Blume–Emery–Griffiths model on the stretched triangular lattice, with J₁, J₂, K₁ and D

The infinite stretched triangular lattice consists of the integer points (x, y) with x + y even, with metric R² = x² + 5y². Each site has a spin S = 0 or ±1, and H = Σ J SᵢSⱼ + Σ K Sᵢ²Sⱼ² + Σ D Sᵢ², counting each pair once, with couplings labelled by symmetry class.

class | R² | example | pairs per site
1 | 4 | (0,0) to (2,0) | 1
2 | 6 | (0,0) to (1,1) | 2

Bound the ground-state energy per site, E₀, for (J₁, J₂, K₁, D) = (4, −1, 3, 1), (4, −1, 2, 1), (3, 2, 3, 1) and (−4, 1, 1, 1).

With spatial averages Q = ⟨S²⟩, C = ⟨SᵢSⱼ⟩ and X = ⟨Sᵢ²Sⱼ²⟩, the energy per site is E = J₁C₁ + 2J₂C₂ + K₁X₁ + DQ. An inequality that holds in every state of a small cluster can be averaged over all the cluster's symmetry images. That makes it a linear constraint on these moments in any configuration, periodic or not. Below, a, b, c, … are the values on a cluster's sites, in order, and brackets give the classes of their pairs. Each step adds a constraint that the last optimum violates, and minimizes E again. The steps were picked from a wider search, with the final certificate known.

For (4, −1, 3, 1), E = Q + 4C₁ − 2C₂ + 3X₁. Term by term, E ≥ −6 at the moments (Q, C₁, C₂, X₁) = (0, −1, 1, 0).
On the pair a (0,0), b (1,1) [in class 2], the integer N = a−b has ⟨N⟩ = 0 and ⟨N²⟩ = 2Q − 2C₂, so N(N−1) ≥ 0 gives L₁ = Q − C₂ ≥ 0. It was −1 at the last optimum; now linear programming gives E ≥ −5 at (1, −1, 1, 0).
On (0,0), (2,0) [in class 1], ab + a²b² ≥ 0 in all 3² states, so L₂ = C₁ + X₁ ≥ 0. It was −1; now E ≥ −2 at (1, −1, 1, 1).
On the triangle a (0,0), b (2,0), c (1,1) [ab in class 1; ac, bc in 2], (a+b−2c)(a+b−2c−1) ≥ 0 gives L₃ = 3Q + C₁ − 4C₂ ≥ 0. It was −2; now E ≥ −1 at (1, −1, 1/2, 1).
On the sites of L₃, a² + b² + ab − ac − bc − a²b² ≥ 0 in all 3³ states, so L₄ = 2Q + C₁ − 2C₂ − X₁ ≥ 0. It was −1; now E ≥ −2/3 at (1, −1/3, 2/3, 1/3).
On the sites of L₂, −a² − b² + a²b² ≥ −1 in all 3² states, so L₅ = 1 − 2Q + X₁ ≥ 0. It was −2/3; now E ≥ −2/5 at (3/5, −1/5, 2/5, 1/5).
On the sites of L₃, 2c² + ab − 2ac − 2bc + a²b² ≥ 0 in all 3³ states, so L₆ = 2Q + C₁ − 4C₂ + X₁ ≥ 0. It was −2/5; now E ≥ −1/3 at (2/3, −1/3, 1/3, 1/3).
The certificate is E + 1/3 = (19/6)L₂ + (2/3)L₄ + (1/3)L₅ + (1/6)L₆, in which no term is negative. From above, a search of periodic cells suggests S = −1 where x ≡ 0, 1 mod 6; S = +1 for 3, 4; otherwise S = 0 (6-site cell). Per cell SᵢSⱼ sums to −2 over 6 and 4 over 12 pairs, which matches the optimum, so E₀ = −1/3.
Relative to the ordering energy (a uniformly random configuration’s energy minus this one’s), 2 + 1/3 = 7/3, the gap went 243%, 200%, 71%, 29%, 14%, 2.9%, 0, and dropping one constraint reopens it to 136% (L₂), 29% (L₄), 7.1% (L₅) or 2.9% (L₆). For general couplings the multipliers are (4J₁ + 4J₂ + 2K₁ + D)/6 on L₂, (2J₁ − J₂ − 2K₁ − D)/3 on L₄, (J₁ − 2J₂ − K₁ − 2D)/3 on L₅ and (2K₁ + D − 2J₁ − 2J₂)/6 on L₆. Varying K₁ alone, the proof holds for 5/2 ≤ K₁ ≤ 4. Below 5/2 the structure is beaten by S = −1 where x − y ≡ 0 mod 4; otherwise S = +1 (2-site cell), with moments (1, −1, 0, 1). Above 4 it is beaten by S = 0 everywhere, with moments (0, 0, 0, 0).

For (4, −1, 2, 1), E = Q + 4C₁ − 2C₂ + 2X₁. With L₁ to L₆, E ≥ −1 at (1, −1, 0, 1).
The certificate is E + 1 = (5/2)L₂ + L₄ + (1/2)L₅ + (1/2)(1 + C₁). Take S = −1 where x − y ≡ 0 mod 4; otherwise S = +1 (2-site cell). Per cell SᵢSⱼ sums to −2 over 2 and 0 over 4 pairs, which matches the optimum, so E₀ = −1.
Relative to the ordering energy, 14/9 + 1 = 23/9, dropping one constraint reopens the gap to 98% (L₂) or 39% (L₄). Dropping just L₅ costs nothing. As Q = 1 + (1/2)L₂ − (1/2)L₅ − (1/2)(1 + C₁), and Q ≤ 1 always, any configuration within ε of E₀ has 1 − ε ≤ Q ≤ 1.

For (3, 2, 3, 1), E = Q + 3C₁ + 4C₂ + 3X₁. With L₁ to L₆, E ≥ −4 at (0, −1, −1, 1).
On the sites of L₁, a² + b² + 2ab ≥ 0 in all 3² states, so L₇ = Q + C₂ ≥ 0. It was −1; now E ≥ −3 at (1, −1, −1, 1).
On the sites of L₃, 2c² + ab + 2ac + 2bc + a²b² ≥ 0 in all 3³ states, so L₈ = 2Q + C₁ + 4C₂ + X₁ ≥ 0. It was −2; now E ≥ −1 at (1, −1, −1/2, 1).
On the sites of L₃, a² + b² + ab + ac + bc − a²b² ≥ 0 in all 3³ states, so L₉ = 2Q + C₁ + 2C₂ − X₁ ≥ 0. It was −1; now E ≥ −2/3 at (2/3, −1/3, −1/3, 1/3).
The certificate is E + 2/3 = (11/6)L₂ + (2/3)L₅ + (5/6)L₈ + (1/3)L₉. Take S = −1 where x ≡ 0 mod 3; S = +1 for 2; otherwise S = 0 (3-site cell). Per cell SᵢSⱼ sums to −1 over 3 and −2 over 6 pairs, which matches the optimum, so E₀ = −2/3.
Relative to the ordering energy, 2 + 2/3 = 8/3, the gap went 125%, 88%, 13%, 0, and dropping one constraint reopens it to 69% (L₂), 13% (L₅), 31% (L₈) or 13% (L₉). The simpler choice of S = 0 everywhere has moments (0, 0, 0, 0), so the certificate's nonzero term is L₅ = 1, and it lies (2/3)·1 = 2/3 above the lower bound.

For (−4, 1, 1, 1), E = Q − 4C₁ + 2C₂ + X₁. With L₁ to L₉, E ≥ −9/2 at (1/2, 1, −1/2, 0).
On the sites of L₂, (a−b)(a−b−1) ≥ 0 gives L₁₀ = Q − C₁ ≥ 0. It was −1/2; now E ≥ −4 at (1, 1, −1, 1).
The certificate is E + 4 = L₅ + 2L₇ + L₁₀ + 3(1 − C₁). Take S = −1 where x ≡ 0 mod 2; otherwise S = +1 (2-site cell). Per cell SᵢSⱼ sums to 2 over 2 and −4 over 4 pairs, which matches the optimum, so E₀ = −4.
Relative to the ordering energy, 10/9 + 4 = 46/9, the gap went 9.8%, 0, and dropping one constraint reopens it to 9.8% (L₅) or 9.8% (L₁₀). Dropping just L₇ costs nothing. For general couplings the multipliers are K₁ on L₅, 2J₂ on L₇, 2K₁ + D − 2J₂ on L₁₀ and 2J₂ − J₁ − 2K₁ − D on (1 − C₁). Varying J₂ alone, the proof holds for 0 ≤ J₂ ≤ 3/2. Below 0 the structure is beaten by S = +1 everywhere, with moments (1, 1, 1, 1).

The searches whose results were kept took 0.04 s, with candidate clusters and inequalities already listed.